10 repelling beads joined by 9 springs into a tree

Classical beads a to j move in three dimensions. Each of the springs ab, bc, bi, bj, cd, ce, cf, cg, ch has the energy r²/2, and each of the 45 pairs of beads adds 1/r, r being their distance. Springs can cross. Enclose the lowest energy E₀.

Bounds are rounded outwards (lower ones down, upper ones up), the best c down, and energies in other dimensions up. Unless stated otherwise, gaps come from the printed bounds.

For any w > 0, 1/r ≥ m(w) − wr²/2 with m = (3/2)w^(1/3), and equality at w = 1/r³. Giving each pair a weight w leaves Σ m(w) plus a quadratic form in the positions, with the matrix Ω = L − L(w), where L is the springs' graph Laplacian and L(w) that of the weights. So Ω ⪰ 0 proves E₀ ≥ Σ m(w).

Equal weights. The degrees are 1, 4, 6, 1, 1, 1, 1, 1, 1, 1, and det(λ − L) = λ(λ − 1)⁶(λ³ − 12λ² + 36λ − 10). Its lowest nonzero root, 0.3087, must cover the eigenvalue 10w of L(w), so w = 0.03087 and E₀ ≥ 21.17.

Paths. There are 9, 21, 15 pairs at graph distances D = 1, 2, 3. Try w = c/D³. By Cauchy–Schwarz a pair's r² is at most D times the sum of r² along a shortest path, so it loads each spring there by c/D², shared equally among such paths. The loads, divided by c, are
bc: 1 + 8/4 + 15/9 = 4.6667
cd ce cf cg ch: 1 + 5/4 + 3/9 = 2.5833
ab bi bj: 1 + 3/4 + 5/9 = 2.3056
Loads up to 1 keep Ω ⪰ 0, so c ≈ 0.2143. The unrounded c gives m ≈ 0.8976, 0.4488, 0.2992 and E₀ ≥ 21.99. Testing Ω directly allows c = 0.3412, for 25.67.

Free weights. E is convex in the Gram matrix of the beads, so its minimum in 9 dimensions is easy to find, and its unrounded distances give the best w, here rounded down.
pairs | D | r | w | m | r in 3D
ab bi bj | 1 | 1.327 | 0.428 | 1.1304 | 1.33
bc | 1 | 2.057 | 0.114 | 0.7273 | 2.10
cd ce cf cg ch | 1 | 1.409 | 0.357 | 1.0641 | 1.40–1.47
ac ci cj | 2 | 3.010 | 0.0366 | 0.4980 | 3.06
ai aj ij | 2 | 1.901 | 0.145 | 0.7880 | 1.88
bd be bf bg bh | 2 | 2.856 | 0.0429 | 0.5251 | 2.69–3.56
de df dg dh ef eg eh fg fh gh | 2 | 2.100 | 0.108 | 0.7143 | 1.85–2.76
ad ae af ag ah di dj ei ej fi fj gi gj hi hj | 3 | 3.699 | 0.0197 | 0.4051 | 3.13–4.47
Ω has the diagonal 0.147, 2.388, 3.991, 0.109, 0.109, 0.109, 0.109, 0.109, 0.147, 0.147, and exact elimination finds only the positive pivots 0.147, 0.160, 0.532, 0.0009, 0.0008, 0.0008, 0.0007, 0.0006, 0.001. So E₀ ≥ 29.14. Weights of 14 digits (<0.01 s) give 29.15, and with the best of 150 descents in 3D,
29.15 ≤ E₀ ≤ 29.47.

Relative to the upper bound, the gap is 28% with equal weights, 25% with paths, 13% with the best c and 1.1% with free weights. The relaxed optimum spans 7 dimensions (numerically), with Σx² = 22.3, 2.20, 2.20, 2.20, 2.20, 1.81, 1.81 along its principal axes. The trial has Σx² = 24.4, 5.56, 5.56. Of the gap, from unrounded values, under 0.1% is the quadratic form Ω, and the tangents lose over 99.9%, led by the rows of de (57.7%), ad (29.9%) and bd (11.4%). The best energies found in 1D (36.82) and in 2D (30.49) obey the same bound.